Certified correlations of a spin-½ Heisenberg strip with four sites, one square and one pendant spin per cell

Each cell n ∈ ℤ has spins aₙ, bₙ, cₙ and dₙ of length ½ (ħ = 1), and

H = Σₙ [aₙ·bₙ + aₙ·aₙ₊₁ + bₙ·cₙ + bₙ·bₙ₊₁ + cₙ·dₙ].

Bound the mean of O = aₙ·cₙ, averaged over n, in every ground state, and then other correlations.

Bounds, including those on probabilities, are rounded outwards (lower ones down, upper ones up). Widths and probabilities come from the printed bounds.

The spectrum of O runs from −0.75 to 0.25. A matrix-product state of bond dimension χ = 48 has energy at most U = −2.0059 per cell. A ground state of H is a trial state for H + tΣₙO, so if that operator's energy is at least L(t), then t⟨O⟩ ≥ L(t) − U.

For t = 2, that operator is the sum of the translates of

K = a₁·b₁ + a₁·a₂ + b₁·c₁ + b₁·b₂ + c₁·d₁ + 2 a₁·c₁.

The sectors of K begin at −2.803 for total spin 0, −2.380 for 1, −1.346 for 2 and 1.75 for 3. The lowest is a root of 64λ³ + 240λ² + 156λ − 39. So ⟨O⟩ ≥ (−2.803 + 2.0059)/2 ≥ −0.399.

Averaged over translations, any state's density matrix on the consecutive sites d₁, a₂, b₂, c₂, d₂, a₃, b₃, c₃, d₃, a₄, b₄ (written d₁…b₄) has equal marginals on its first and last seven spins. Minimizing the energy over all such matrices, at round values of t picked with hindsight from the optimization below, gives:

t | L(t) | ⟨O⟩
−5 | −3.127 | ≤ 0.225
−2 | −2.440 | ≤ 0.218
−1 | −2.240 | ≤ 0.235
0.5 | −2.053 | ≥ −0.095
1 | −2.061 | ≥ −0.056
2 | −2.336 | ≥ −0.166

With t optimized for each side, and shown rounded, the interval closes as follows. Each row rests on separate certificates, which are not printed. At infinite t, H drops out, which leaves a bound on O alone, such as an end of its spectrum. Widths are fractions of the operator's spectral range.

best cluster tried of each length, by L(0) | L(0) | best t (lower, upper) | ⟨O⟩ | width | time
a₁…b₂ | −2.475 | 1.81, −∞ | −0.397 to 0.25 | 65% | 0.08 s
a₁…c₂ | −2.440 | 1.836, −51 | −0.337 to 0.25 | 59% | 0.06 s
a₁…d₂ | −2.440 | 1.836, −51 | −0.337 to 0.25 | 59% | 0.1 s
a₁…a₃ | −2.195 | 1.13, −5.7 | −0.223 to 0.242 | 47% | 0.2 s
a₁…b₃ | −2.100 | 0.94, −2.5 | −0.055 to 0.221 | 28% | 0.5 s
d₁…b₄ | −2.089 | 0.93, −2.3 | −0.054 to 0.217 | 27% | 2 s

Without any U, d₁…b₄ allows −0.75 to 0.25; with U = −1.24999 (χ = 1), −0.537 to 0.25; with U = −1.744 (χ = 2), −0.266 to 0.25; with U = −1.878 (χ = 4), −0.168 to 0.247; with U = −1.9967 (χ = 8), −0.064 to 0.221.

The same method bounds other means. The last two columns, from the density matrix that gives L(0) and from the trial state, are uncertified.

operator | spectral range | proved on d₁…b₄ | width | at L(0) | trial state
aₙ·bₙ | 1 | −0.579 to −0.164 | 42% | −0.393 | −0.423
aₙ·aₙ₊₁ | 1 | −0.485 to −0.271 | 21% | −0.411 | −0.353
bₙ·cₙ | 1 | −0.415 to −0.006 | 41% | −0.196 | −0.218
bₙ·bₙ₊₁ | 1 | −0.466 to −0.236 | 23% | −0.386 | −0.320
cₙ·dₙ | 1 | −0.75 to −0.530 | 22% | −0.702 | −0.692
dₙ·aₙ₊₁ | 1 | −0.070 to 0.205 | 28% | 0.091 | 0.089
aₙ·cₙ | 1 | −0.054 to 0.217 | 27% | 0.107 | 0.121
bₙ·dₙ | 1 | 0.005 to 0.241 | 24% | 0.154 | 0.166
cₙ·aₙ₊₁ | 1 | −0.265 to 0.068 | 33% | −0.087 | −0.082

These averages over n have consequences. The spins aₙ and aₙ₊₁ are entangled for at least some n, as −0.271 < −0.25, the limit for separable states, and form a singlet with mean probability 52.1 to 73.5%. The spins cₙ and dₙ are entangled for at least some n, as −0.53 < −0.25, and form a singlet with mean probability 78.0 to 100.0%. The signs of ⟨dₙ·aₙ₊₁⟩, ⟨aₙ·cₙ⟩ and ⟨cₙ·aₙ₊₁⟩ stay open.